A wire network of five cells at flux 1/12 per square

1 2 2 · ·
1 1 1 3 4
1 1 1 5 4

Equal digits mark the unit squares of one cell, and thin wires follow the cells' outlines. With f = 1/12 flux quanta per square, bound the lowest eigenvalue λ of (−i d/ds − a)², where a is the vector potential along a wire and junctions are Kirchhoff. In a superconductor, λ sets the Little–Parks shift of Tc.

Bounds are rounded outwards (lower ones down, upper ones up). Percentages come from the printed bounds.

From the picture's lower left corner, the junctions are at A(1, 3), B(3, 2), C(4, 2), D(3, 1), E(4, 1), F(3, 0), G(4, 0). A ring of length P whose flux is δ from an integer costs at least (2πδ/P)². Share out each wire's kinetic energy among rings:

cells enclosed | wires | P | flux | level | share | share×level ≥
1 | AB′ AF BD DF | 12 | 7/12 | 25π²/5184 | 1/6 | 0.0079
2 | AB AB′ | 6 | 1/6 | π²/324 | 1/2 | 0.0152
4 | CE CG EG | 6 | 1/6 | π²/324 | 1/3 | 0.0101
1, 2 | AB AF BD DF | 12 | 3/4 | π²/576 | 1/3 | 0.0057
1, 3 | AB′ AF BC CE DE DF | 14 | 2/3 | π²/441 | 1/6 | 0.0037
1, 5 | AB′ AF BD DE EG FG | 14 | 2/3 | π²/441 | 1/6 | 0.0037
3, 4 | BC BD CG DE EG | 8 | 1/4 | π²/256 | 1/6 | 0.0064
4, 5 | CE CG DE DF FG | 8 | 1/4 | π²/256 | 1/6 | 0.0064
3, 4, 5 | BC BD CG DF FG | 8 | 1/3 | π²/144 | 1/6 | 0.0114
1, 2, 3, 5 | AB AF BC CE EG FG | 14 | 11/12 | π²/7056 | 1/6 | 0.0002

No wire's shares may exceed 1 in all, and each wire collects share×level from every ring through it. The phase θ is for later.

wire | cells beside it | ℓ | θ = 2πf∫x dy | share used | cost per probability
AB | 2 | 3 | −π/2 | 1 | 0.0152 + 0.0057 + 0.0002 = 0.0211
AB′ | 1, 2 | 3 | −π/6 | 1 | 0.0079 + 0.0152 + 0.0037 + 0.0037 = 0.0305
AF | 1 | 7 | 0 | 1 | 0.0079 + 0.0057 + 0.0037 + 0.0037 + 0.0002 = 0.0212
BC | 3 | 1 | 0 | 2/3 | 0.0037 + 0.0064 + 0.0114 + 0.0002 = 0.0217
BD | 1, 3 | 1 | −π/2 | 1 | 0.0079 + 0.0057 + 0.0037 + 0.0064 + 0.0114 = 0.0351
CE | 3, 4 | 1 | −2π/3 | 5/6 | 0.0101 + 0.0037 + 0.0064 + 0.0002 = 0.0204
CG | 4 | 4 | −5π/3 | 5/6 | 0.0101 + 0.0064 + 0.0064 + 0.0114 = 0.0343
DE | 3, 5 | 1 | 0 | 2/3 | 0.0037 + 0.0037 + 0.0064 + 0.0064 = 0.0202
DF | 1, 5 | 1 | −π/2 | 1 | 0.0079 + 0.0057 + 0.0037 + 0.0064 + 0.0114 = 0.0351
EG | 4, 5 | 1 | −2π/3 | 5/6 | 0.0101 + 0.0037 + 0.0064 + 0.0002 = 0.0204
FG | 5 | 1 | 0 | 2/3 | 0.0037 + 0.0064 + 0.0114 + 0.0002 = 0.0217

The cheapest wire bounds the whole, so λ ≥ 0.0202, set by DE. From above, London's trial state has constant modulus. If its phase winds (1, 0, 0, 0, 0) times around the cells, its loop currents 2πj obey Kirchhoff's equations, with lengths as resistances and winding − flux as the source:

12j₁ − 3j₂ − j₃ − j₅ = 1 − 7/12
−3j₁ + 6j₂ = −1/6
−j₁ + 4j₃ − j₄ − j₅ = −1/12
−j₃ + 6j₄ − j₅ = −1/6
−j₁ − j₃ − j₄ + 4j₅ = −1/12

Thus j = (12, −7, −15, −18, −15)/468, and Σj×(right side) = 35/1404. Times 4π², over the total length 24, this gives λ ≤ 0.04101. The windings (0, 0, 0, 0, 0) give the next-lowest value, 0.1254.

Solving on each wire gives an exact count. The levels below k² number Σ⌊kℓ/π⌋ plus the negative pivots of the Hermitian matrix with diagonal Σ cot kℓ and off-diagonals −Σexp(iθ)/sin kℓ.

Here every kℓ is below π, so only the pivots count.

k | pivots, A to G | count
0.1996 | 3.11, 9.78, 8.26, 11.4, 8.08, 6.72, 0.0046 | 0
0.1997 | 3.10, 9.77, 8.25, 11.4, 8.08, 6.71, −0.00078 | 1

The count gives 0.039840 ≤ λ ≤ 0.039881. The rings reach 51% of that upper bound, and London's exceeds it by 2.8%.

The three methods at this and other fields:

flux f | rings' bound, best shares | λ | London's bound | windings
1/12 | 0.0216 | 0.039840 to 0.039881 | 0.0411 | (1, 0, 0, 0, 0)
1/6 | 0.0619 | 0.0934 to 0.0935 | 0.165 | (1, 0, 0, 0, 0)
1/4 | 0.0472 | 0.0949 to 0.0950 | 0.174 | (2, 0, 0, 1, 0)
1/3 | 0.0288 | 0.0918 to 0.0919 | 0.180 | (2, 1, 0, 1, 0)
5/12 | 0.0287 | 0.0762 to 0.0763 | 0.205 | (3, 1, 0, 1, 0)
1/2 | 0.0331 | 0.0800 to 0.0801 | 0.207 | (4, 1, 0, 1, 1)